Bose–Bose mixture on the kagome bilayer at filling 1/2 + 1/4

Each site of the infinite kagome bilayer (one layer directly above the other) holds any number of bosons a and b, with n = n_a + n_b. A site has 4 in-plane bonds and 1 interlayer bond.
H = −Σ_in-plane K_ij − 2 Σ_interlayer K_ij + Σ u_i, with K_ij = a_i†a_j + b_i†b_j + h.c. and u = 4n_a(n_a − 1) + 4n_b(n_b − 1) + 12n_a n_b.
Bound e, the lowest energy per site at mean density ⟨n_a⟩ = 1/2 and ⟨n_b⟩ = 1/4.

Bounds and percentage ranges are rounded outwards (lower ends down, upper ends up). Gaps and other percentages come from the printed numbers.

Anderson's bound writes H as a sum of overlapping cluster Hamiltonians h, each at least its lowest level. A chemical potential handles the density: replacing u by v = u + 2.65n shifts e by 1.9875. Each h conserves N = Σ n, so small N can be diagonalized (levels at or near the minimum are rounded down, to certified floors). For the tail of large N, h is bounded by a sum of one-site floors, since ±K_ij ≤ n_i + n_j, and minimizing over the composition gives u ≥ 4n² − 4n.
An in-plane bond has h = −K₁₂ + (1/6)(v₁ + v₂). On |a, b⟩, |ab, 0⟩ (symmetrized) it is [53/60, −2; −2, 173/60]. For N = 0…2 the lowest levels, with their (N_a, N_b), are 0, −0.5584 (1, 0), −0.5582 (2, 0). For whole n the floor is (2/3)n² − 1.225n ≥ 0.7n − 151/120 on each end, so h ≥ 0.7N − 151/60, which is at least −0.4167 from N = 3 on.
An interlayer bond has 2 times the h of an in-plane bond.
So e ≥ −1.9875 + 2 × (−0.5584) + 1/2 × (−1.1168) ≥ −3.663.

For the star of bonds around a site, let h be 0.55u + 0.91n at the centre, plus the mean of 0.3u + 0.72n − 2K over its 4 in-plane neighbours, plus 0.15u + 0.4n − K for its interlayer neighbour. For N = 0…7 the lowest levels, with their (N_a, N_b), are 0, −0.854 (1, 0), −1.32 (2, 0), −1.594 (3, 0), −1.7239 (4, 0), −1.722 (5, 0), −1.588 (6, 0), −1.318 (7, 0), and none is below −0.914 from there to N = 11. For whole n the floor is 2.2n² − 4.29n ≥ 0.7n − 2.79 on the centre, 0.3n² − 0.62n ≥ 0.7n − 1.44 on each of 4 tips and 0.6n² − 1.2n ≥ 0.7n − 1.4 on one tip, so h ≥ 0.7N − 9.95, which is at least −1.55 from N = 12 on. The stars add up to H with u replaced by u + 2.03n, so e ≥ −1.5225 − 1.7239 ≥ −3.247.

Trial states bound e from above. The best Gutzwiller product of one-site states that was found without phase separation has probabilities P(0), P(1), … ≈ 0.363, 0.530, 0.101, 0.006, <0.001, … with |⟨a⟩| = 0.66 and |⟨b⟩| = 0.46. From its unrounded amplitudes, on-site energy 1.106 and hopping −3.9 give, allowing 0.001 for rounding errors, e ≤ −2.793. Products of clusters of 2 sites, holding all the interlayer bonds, give −2.834. Separating the species, each at density 3/4, in a cluster product, gives 2/3 × (−3.030) + 1/3 × (−3.030), or e ≤ −3.030.

In the table, a cluster's bonds first have equal weights within a class, each with its share of its ends. Then each u, n_a, n_b and bond gets its own weight. The chemical potential is optimized for every entry. Sectors up to the listed N (lower for a row's smaller clusters) are certified one by one, on symmetric states, which hold the lowest level by Perron–Frobenius. A star's rim is the bonds among its tips. Gaps from the reweighted bounds to −3.030 are relative to T = 4.05, the size of the hopping energy in the phase-separated state.
clusters | sites | N ≤ | states in the largest sector | e ≥ (equal) | e ≥ (reweighted) | gap | seconds
bonds | 2, 2 | 18 | 50 | −3.663 | −3.663 | 16% | 2
pairs of adjacent bonds of one class + interlayer bonds | 3, 2 | 6 | 52 | −3.597 | −3.546 | 13% | 0.3
triangles + interlayer bonds | 3, 2 | 6 | 19 | −3.591 | −3.536 | 12% | 0.2
4-rings | 4 | 7 | 175 | −3.441 | −3.441 | 10% | 0.2
stars | 6 | 12 | 13763 | −3.249 | −3.246 | 5.3% | 17
stars with their rims | 6 | 12 | 31268 | −3.279 | −3.246 | 5.3% | 70

Once averaged over the lattice's symmetries, a state has the same ⟨n⟩, ⟨u⟩ and ⟨K⟩ throughout each class, and reweighting exploits that. The optimum of the equally weighted stars has these uncertified averages:
part | averages | its best share of the class's u or K
α: 1 site of degree 5 | ⟨n⟩ = 0.76, ⟨u⟩ = 0.96 | 0.56
β: 4 sites of degree 1 | ⟨n⟩ = 0.73, ⟨u⟩ = 0.80 | 0.30
γ: 1 site of degree 1 | ⟨n⟩ = 0.76, ⟨u⟩ = 0.87 | 0.14
4 in-plane bonds α–β | ⟨K⟩ = 1.36 | 1.00
1 interlayer bond α–γ | ⟨K⟩ = 1.42 | 1.00
After reweighting, ⟨u⟩ = 0.90 on sites, ⟨K⟩ = 1.37 on in-plane bonds and ⟨K⟩ = 1.40 on interlayer bonds. Leaving the weights of n or of u unoptimized gives −3.247 or −3.249. With all weights free, also making equivalent sites agree on every P(n) up to n = 4 adds nothing visible. At the reweighted optimum (−3.246) the 6-site cluster has N = 4 and 5 with weights 0.50 and 0.50. Thus −3.246 ≤ e ≤ −3.030, and the Gutzwiller bound is too high by 5.8% to 12% of T.

With the hopping scaled by s, using reweighted 4-rings:
s | e ≥ | Gutzwiller e ≤
1/4 | −0.577 | −0.372
1/2 | −1.431 | −1.007
3/4 | −2.408 | −1.850
5/4 | −4.502 | −3.790
3/2 | −5.580 | −4.818
2 | −7.765 | −6.929
As e is concave in s, the true hopping energy at s = 1 is at least (−7.765 + 3.03)/1 = −4.735 and at most (−3.03 + 0.577)/0.75 < −3.270.